Bosons with density-assisted hopping on the two-sublattice bcc lattice at filling 1/2

Each site of the infinite two-sublattice bcc lattice (A sites at the corners of cubes and B sites at their centres) holds any number of bosons, n = b†b. An A site (1/2 of all) has 8 neighbours, and a B site has 8 neighbours.
H = −Σ_⟨ij⟩ K_ij + Σ u_i, with K_ij = b_i†b_j + 0.1b_i†(n_i + n_j)b_j + h.c. and u = 3n(n − 1), to which B sites add 4n.
Bound e, the lowest energy per site at mean density ⟨n⟩ = 1/2.

Bounds are rounded outwards (lower ones down, upper ones up). Gaps come from the printed numbers.

Anderson's bound writes H as a sum of overlapping cluster Hamiltonians h, each at least its lowest level. A chemical potential handles the density: replacing u by v = u + 5n shifts e by 2.5. Each h conserves N = Σ n, so small N can be diagonalized (levels at or near the minimum are rounded down, to certified floors). For the tail of large N, h is bounded by a sum of one-site floors, since K_ij ≤ κ_i + κ_j with κ = 0.9n + 0.2n².
A bond, from A to B, has h = −K₁₂ + (1/8)v₁ + (1/8)v₂. On |0, 2⟩, |1, 1⟩, |2, 0⟩ it is [3, −1.1√2, 0; −1.1√2, 7/4, −1.1√2; 0, −1.1√2, 2]. For N = 0…4 the lowest levels are 0, −0.1558, −0.147, 0.03, 0.376. For whole n the floor is 0.175n² − 0.65n ≥ 0.6n − 2.2 on A and 0.175n² − 0.15n ≥ 0.6n − 0.8 on B, so h ≥ 0.6N − 3, which is at least 0 from N = 5 on. So e ≥ −2.5 + 4 × (−0.1558) ≥ −3.124.

For the star of bonds around a B site, let h be u + 5.12n at the centre, plus the mean of u + 5.12n − 8K over its 8 neighbours. For N = 0…8 the lowest levels are 0, −0.217, −0.393, −0.527, −0.618, −0.6642, −0.6642, −0.617, −0.52, and none is below −0.375 from there to N = 27. For whole n the floor is 1.4n² − 1.08n ≥ 0.6n − 0.28 on the centre and 0.175n² − 0.635n ≥ 0.6n − 2.14 on each of 8 tips, so h ≥ 0.6N − 17.4, which is at least −0.6 from N = 28 on. The stars add up to H with u replaced by u + 5.12n, so e ≥ −2.56 + 1/2 × (−0.6642) ≥ −2.893.

Trial states bound e from above. The best Gutzwiller product of one-site states that was found has probabilities P(0), P(1), … ≈ 0.509, 0.397, 0.086, 0.008, <0.001, … with |⟨b⟩| = 0.76 on A, and 0.652, 0.297, 0.047, 0.004, <0.001, … with |⟨b⟩| = 0.63 on B. From its unrounded amplitudes, on-site energy 1.3319 and hopping −4.1736 give e ≤ −2.841. Products of clusters of 2 sites, holding 1/8 of the bonds, give −2.842. Those of 4 sites, holding 1/4 of the bonds, give −2.842.

In the table, a cluster's bonds first have equal weights within a class, each with its share of its ends. Then each u, n and bond gets its own weight. The chemical potential is optimized for every entry. Sectors up to the listed N are certified one by one, on symmetric states, which hold the lowest level by Perron–Frobenius. Gaps from the reweighted bounds to −2.842 are relative to T = 4.17, the size of the hopping energy in the cluster product.
clusters | sites | N ≤ | states in the largest sector | e ≥ (equal) | e ≥ (reweighted) | gap | seconds
bonds | 2 | 24 | 25 | −3.124 | −3.124 | 6.8% | 0.09
4-rings | 4, 4, 4 | 10 | 91 | −2.977 | −2.977 | 3.2% | 0.3
stars | 9, 9 | 27 | 8859 | −2.900 | −2.893 | 1.2% | 13

Once averaged over the lattice's symmetries, a state has the same ⟨n⟩, ⟨u⟩ and ⟨K⟩ throughout each class, and reweighting exploits that. The optimum of the equally weighted stars has these uncertified averages:
part | averages | its best share of the class's u or K
α: 1 A site of degree 8 | ⟨n⟩ = 0.62, ⟨u⟩ = 0.60 | <0.01
β: 8 B sites of degree 1 | ⟨n⟩ = 0.42, ⟨u⟩ = 1.97 | <0.01
8 bonds α–β | ⟨K⟩ = 1.07 | <0.01
γ: 1 B site of degree 8 | ⟨n⟩ = 0.39, ⟨u⟩ = 1.81 | 1.00
δ: 8 A sites of degree 1 | ⟨n⟩ = 0.58, ⟨u⟩ = 0.51 | 1.00
8 bonds γ–δ | ⟨K⟩ = 0.99 | 1.00
After reweighting, and leaving out any cluster whose bonds get almost no weight, ⟨u⟩ = 0.56 on A sites, ⟨u⟩ = 1.93 on B sites and ⟨K⟩ = 1.03 on bonds. Leaving the weights of n, of u or of the bonds unoptimized gives −2.898, −2.898 or −2.898. With all weights free, also making equivalent sites agree on every P(n) up to n = 4 adds nothing visible. Thus −2.893 ≤ e ≤ −2.842.

With the hopping scaled by s, using reweighted 4-rings:
s | e ≥ | Gutzwiller e ≤ | its largest |⟨b⟩|
1/4 | −0.274 | −0.077 | 0.62
1/2 | −1.038 | −0.845 | 0.77
3/4 | −1.981 | −1.814 | 0.77
5/4 | −3.994 | −3.895 | 0.75
As e is concave in s, the true hopping energy at s = 1 is at least (−3.994 + 2.842)/0.25 = −4.608 and at most (−2.842 + 1.038)/0.5 = −3.608.